TM gap above band 9 of a hexagonal photonic crystal of round rods, with plane group p6

Light in the plane of an infinite crystal obeys −∇²E = (2πν)² εE, for the field perpendicular to the plane, where ν is 1 over the vacuum wavelength. The cell is spanned by two unit vectors 120° apart. With centres in fractional coordinates, ε = 9 in discs of radius 0.05 centred at (0.15, 2/3), (1/3, 29/60), (29/60, 0.15), (31/60, 0.85), (2/3, 31/60) and (0.85, 1/3); and ε = 1 elsewhere. Bound max ν₉(k) and min ν₁₀(k) over the Brillouin zone.

Bounds, including that on |k|, are rounded outwards (lower ones down, upper ones up). So are the percentages that bound gap/midgap, which come from the printed bounds on ν.

Wave vectors are listed in the reciprocal basis, so exp(2πi G·r) is periodic for integers G = (h, j), and |G|² = (4/3)[h² + hj + j²]. The discs fill f = 6×π×0.05²/(√3/2) ≈ 0.05441 of the cell. So ε has mean 1.435 and Fourier coefficients 8 × f F S, where F = 2J₁(x)/x at x = 2π|G| × radius, and S is the mean of exp(−2πi G·r) over the centres. These are the first few, with each entry calculated from unrounded values:

G | G² | x | F | S | coefficient
(1, 0) | 4/3 | 0.36 | 0.984 | −0.302 | −0.129
(1, 1) | 4 | 0.63 | 0.951 | 0.048 | 0.020
(2, 0) | 16/3 | 0.73 | 0.936 | 0.056 | 0.023
(1, 2) | 28/3 | 0.96 | 0.889 | −0.365 | −0.141
(2, 1) | 28/3 | 0.96 | 0.889 | 0.770 | 0.298
(3, 0) | 12 | 1.09 | 0.859 | −0.301 | −0.112
(2, 2) | 16 | 1.26 | 0.815 | −0.481 | −0.171

Write [g] for a function's matrix in the kept plane waves. Ritz's method, with [ε], gives upper bounds. By Cauchy–Schwarz, multiplication by a positive g is at least the operator that is [1/g]⁻¹ on those waves and 0 on the rest. Apply that to g = c − ε, with a constant c > 9. The omitted waves then decouple and see ε = c. So replacing [ε] by c − [1/g]⁻¹ gives lower bounds, so long as each omitted wave has |k + G|² ≥ cν².

Symmetry and time reversal leave 1/6 of the zone, a triangle with corners Γ = (0, 0), K′ = (2/3, −1/3) and K = (1/3, 1/3). There |k| ≤ 0.6667, so c = (least omitted |G| − 0.6667)²/1.74², rounded down, serves up to ν = 1.74. Where a coarse search puts the edges:

waves | next G² | c | ν₉ at M = (1/2, 0) | ν₁₀ at M = (1/2, 0) | time
13 | 16/3 | 0.891 | ≤ 1.591, no lower bound | ≤ 1.785, no lower bound | 6 ms
43 | 52/3 | 4.03 | ≤ 1.523, no lower bound | ≤ 1.586, no lower bound | 7 ms
121 | 48 | 12.9 | [1.439, 1.491] | [1.492, 1.572] | 47 ms
349 | 388/3 | 37.8 | [1.4748, 1.4790] | [1.5557, 1.5627] | 0.5 s

With 349 waves, the symmetry points and corners have:

k | vacuum ν² | ν₉ | ν₁₀
Γ | 0, 4/3 (×6), 4 (×6) | [1.422, 1.429] | [1.618, 1.627]
M = (1/2, 0) | 1/3 (×2), 1 (×2), 7/3 (×4), 3 (×2) | [1.474, 1.479] | [1.555, 1.563]
K′ | 4/9 (×3), 16/9 (×3), 28/9 (×6) | [1.432, 1.438] | [1.617, 1.627]

The quadratic form is convex in k. So on a triangle, the top Ritz value in the centre's nine lowest states is greatest at a corner, and bounds ν₉ from above. Five triangles give ν₉ ≤ 1.531:

corners | its ν there
Γ, (1/3, −1/6), (1/6, 1/6) | 1.451, 1.468, 1.474
(1/6, 1/6), (1/3, −1/6), (1/3, 1/12) | 1.460, 1.476, 1.476
(1/6, 1/6), (1/3, 1/12), K | 1.472, 1.470, 1.481
(1/3, −1/6), (1/2, 0), K | 1.531, 1.492, 1.514
(1/3, −1/6), K′, (1/2, 0) | 1.487, 1.470, 1.511

For ν₁₀, take the lower-bound form, replace it by its tangent in k at the centre, and add a large penalty, of rank nine, on its own nine lowest states there. The least eigenvalue is then at most ν₁₀², and concave in k, so it's least at a corner. Five triangles give ν₁₀ ≥ 1.523:

corners | its ν there
Γ, (1/3, −1/6), (1/6, 1/6) | 1.601, 1.557, 1.555
(1/6, 1/6), (1/3, −1/6), K | 1.575, 1.523, 1.553
(1/3, −1/6), (1/2, 0), (1/3, 1/12) | 1.557, 1.537, 1.555
(1/3, −1/6), K′, (1/2, 0) | 1.541, 1.598, 1.524
(1/3, 1/12), (1/2, 0), K | 1.557, 1.535, 1.597

Now bisect the worst cell repeatedly, each half keeping its parent's bound if that is better.

triangles | max ν₉ ≤ | min ν₁₀ ≥ | gap/midgap ≥ | time
1 + 1 | 1.581 | 1.486 | not proved | 0.1 s
5 + 5 | 1.531 | 1.523 | not proved | 0.7 s
20 + 20 | 1.486 | 1.549 | 4.1% | 2.6 s
80 + 80 | 1.480 | 1.555 | 4.9% | 11 s

So 1.480 < ν < 1.555 has no TM mode. Conversely ν₉ ≥ 1.4748 at M = (1/2, 0) and ν₁₀ ≤ 1.5627 there too, which encloses both edges and limits the ratio to 5.8%. Before rounding, the cutoff's uncertainty in those two levels makes up nearly all of the enclosures' combined width. Those two Ritz states hold 23% and 14% of their electric energy where ε = 9.

TE modes fill this gap: band 7 runs from below 1.125 at Γ to above 1.59 at K′.

With 151 waves and other sizes:

radius | max ν₉ | min ν₁₀
0.035 | [1.412, 1.572] | [1.537, 1.626]
0.045 | [1.432, 1.508] | [1.450, 1.592]
0.055 | [1.362, 1.466] | [1.369, 1.604]
0.065 | [1.276, 1.431] | [1.294, 1.521]